Gap of a valence-bond solid of spins 7/2 and 4

An infinite chain repeats the sites A, B, C, of spins 7/2, 7/2, 4. H = Σhᵢ has P(5) + P(6) + P(7) on AB, P(9/2) + P(11/2) + P(13/2) + P(15/2) on BC and P(9/2) + P(11/2) + P(13/2) + P(15/2) on CA, where P(J) projects two neighbours on total spin J. Bound the bulk gap Δ.

All bounds are rounded outwards (lower ones down, upper ones up). The percentage after “at least” comes from the printed bounds, and is rounded down.

The ground state Ω has n = 3, 4, 4 spin-½ singlets on AB, BC, CA, which caps J at 4, 7/2, 7/2, and is unique by the AKLT argument. With x = Sᵢ·Sᵢ₊₁:
AB: J = 0, 1, 2, 3, 4, 5, 6, 7 has x = −63/4, −59/4, −51/4, −39/4, −23/4, −3/4, 21/4, 49/4
BC, CA: J = 1/2, 3/2, 5/2, 7/2, 9/2, 11/2, 13/2, 15/2 has x = −35/2, −16, −27/2, −10, −11/2, 0, 13/2, 14

Upper bounds. The single mode ΣuᵢSᵢᶻΩ is orthogonal to Ω. Sᵢᶻ raises a bond's total spin J by at most 1, so the bond costs K|uᵢ − uᵢ₊₁|², with K the product of the top J's probability, the mean squared matrix element and the first penalty. Correlations are ⟨SᵢᶻSⱼᶻ⟩ = (Sᵢ+1)(Sⱼ+1)/3 times −n/(n+2) for each bond between.
bond | J: probability | squared element | K | −n/(n+2)
AB | 0: 1/10, 1: 9/35, 2: 15/49, 3: 33/140, 4: 99/980 | 4 → 5: 65/36 | 143/784 | −3/5
BC | 1/2: 1/4, 3/2: 5/14, 5/2: 55/196, 7/2: 11/98 | 7/2 → 9/2: 65/27 | 715/2646 | −2/3
CA | 1/2: 1/4, 3/2: 5/14, 5/2: 55/196, 7/2: 11/98 | 7/2 → 9/2: 65/27 | 715/2646 | −2/3
For uᵢ = (−1)ⁱ a cell has energy 15301/5292 and squared norm 1055/11, so Δ ≤ 0.0302. Optimizing a plane wave that alters Ω's matrix-product tensors on 1, 2 sites (51, 375 parameters, 0.6 s) gives Δ ≤ 0.0301, 0.0153 at a phase per cell of π. On 1 site, waves with Sᶻ = 0, 1, 2 give 0.0301, 0.0301, 0.0636.

On three sites the penalized spins of the two bonds overlap by 6j symbols. The lowest sectors of h₁ + h₂ with several states in which both bonds can be penalized:
sites | total spin | bond spins | overlaps | least nonzero level
ABC | 3 | 5,6,7 × 9/2,11/2,13/2 | [[607√143/12012,73√770/6006,5√77/572], [7√35/132,8√26/429,√65/572], [5√91/858,√10/286,1/858]] | 0.2312
ABC | 4 | 5,6,7 × 9/2,11/2,13/2,15/2 | [[505√1155/36036,37√154/858,197√33/5148,2√462/1287], [425√39/5148,3√130/143,41√1365/25740,2√390/6435], [175√6/2574,3√5/143,7√210/12870,√15/6435]] | 0.06550
ABC | 5 | 5,6,7 × 9/2,11/2,13/2,15/2 | [[5√110/858,149√11/858,18√11/143,2√561/429], [50√26/429,23√65/429,14√65/715,√3315/2145], [25√34/429,2√85/143,7√85/2145,2√15/2145]] | 0.008690
ABC | 6 | 5,6,7 × 9/2,11/2,13/2,15/2 | [[−37√22/429,5√770/429,4√3927/429,√1309/143], [2√7735/429,17√221/429,7√390/429,√130/143], [5√238/143,3√170/143,7√3/143,2/143]] | 0.1847
BCA | 2 | 9/2,11/2 × 9/2,11/2 | [[265/462,5√2/33], [5√2/33,1/22]] | (252E² − 348E + 91)(252E² − 660E + 403) = 0, E = (29 − 2√51)/42
BCA | 3 | 9/2,11/2,13/2 × 9/2,11/2,13/2 | [[515/924,95√910/6006,25√91/1716], [95√910/6006,53/286,3√10/286], [25√91/1716,3√10/286,7/1716]] | (16632E³ − 37476E² + 22698E − 1859)(16632E³ − 62316E² + 72378E − 26689) = 0, E = 0.09667
BCA | 4 | 9/2,11/2,13/2,15/2 × 9/2,11/2,13/2,15/2 | [[4339/36036,31√30/286,311√35/5148,28√10/1287], [31√30/286,349/858,17√42/858,4√3/429], [311√35/5148,17√42/858,61/2340,4√14/6435], [28√10/1287,4√3/429,4√14/6435,1/6435]] | 0.01107
BCA | 5 | 9/2,11/2,13/2,15/2 × 9/2,11/2,13/2,15/2 | [[−347/858,47√10/429,7√10/39,4√510/429], [47√10/429,167/286,4/13,4√51/429], [7√10/39,4/13,197/2145,4√51/2145], [4√510/429,4√51/429,4√51/2145,1/715]] | (E − 2)(13068E³ − 29700E² + 19179E − 2548)(13068E³ − 48708E² + 57195E − 21554) = 0, E = 0.1781
CAB has the same least levels as ABC.
Over all sectors, listed or not, the nonzero levels are at least 0.0086 on ABC and CAB; 0.011 on BCA. As H² ≥ Σ(hᵢ + hᵢ₊₁)² − Σhᵢ², and h² is at most its largest weight times h, H² ≥ γH holds with γ, set by AB, equal to 0.0086 + 0.0086 − 1, which is not positive.

Lower bounds. Let εₘ be the least nonzero level of m consecutive terms with open ends. Terms more than 1 apart commute, so their products are ≥ 0, and ‖h‖ ≤ 1. Squaring the block and adding its translates, as Knabe did, then gives Δ ≥ (mεₘ − 1)/(m − 1), which no length below makes positive. More flexibly, a semidefinite program makes Σᵢⱼhᵢhⱼ/(m − |i − j|) − γΣhᵢ/m + Y⊗1 − 1⊗Y ≥ 0 on the block, where Y acts on the excited states of m − 1 terms, within each total spin. Over all translates Y cancels and only distant products are missing, so H² ≥ γH and Δ ≥ γ.
m | largest matrix | εₘ ≥ | its total spin and sites | unknowns in Y | γ | seconds
2 | 8 | 0.00869 | 5, ABC | 11 | fails (≈ −0.98) | 0.1
3 | 48 | 0.00815 | 2, CABC | 446 | fails (≈ −0.15) | 1
4 | 322 | 0.0107 | 5, ABCAB | – | not run | 2

So Δ ≤ 0.0153, and none of these lower bounds is positive. The bound from the best explicit u above is too high by at least 97%.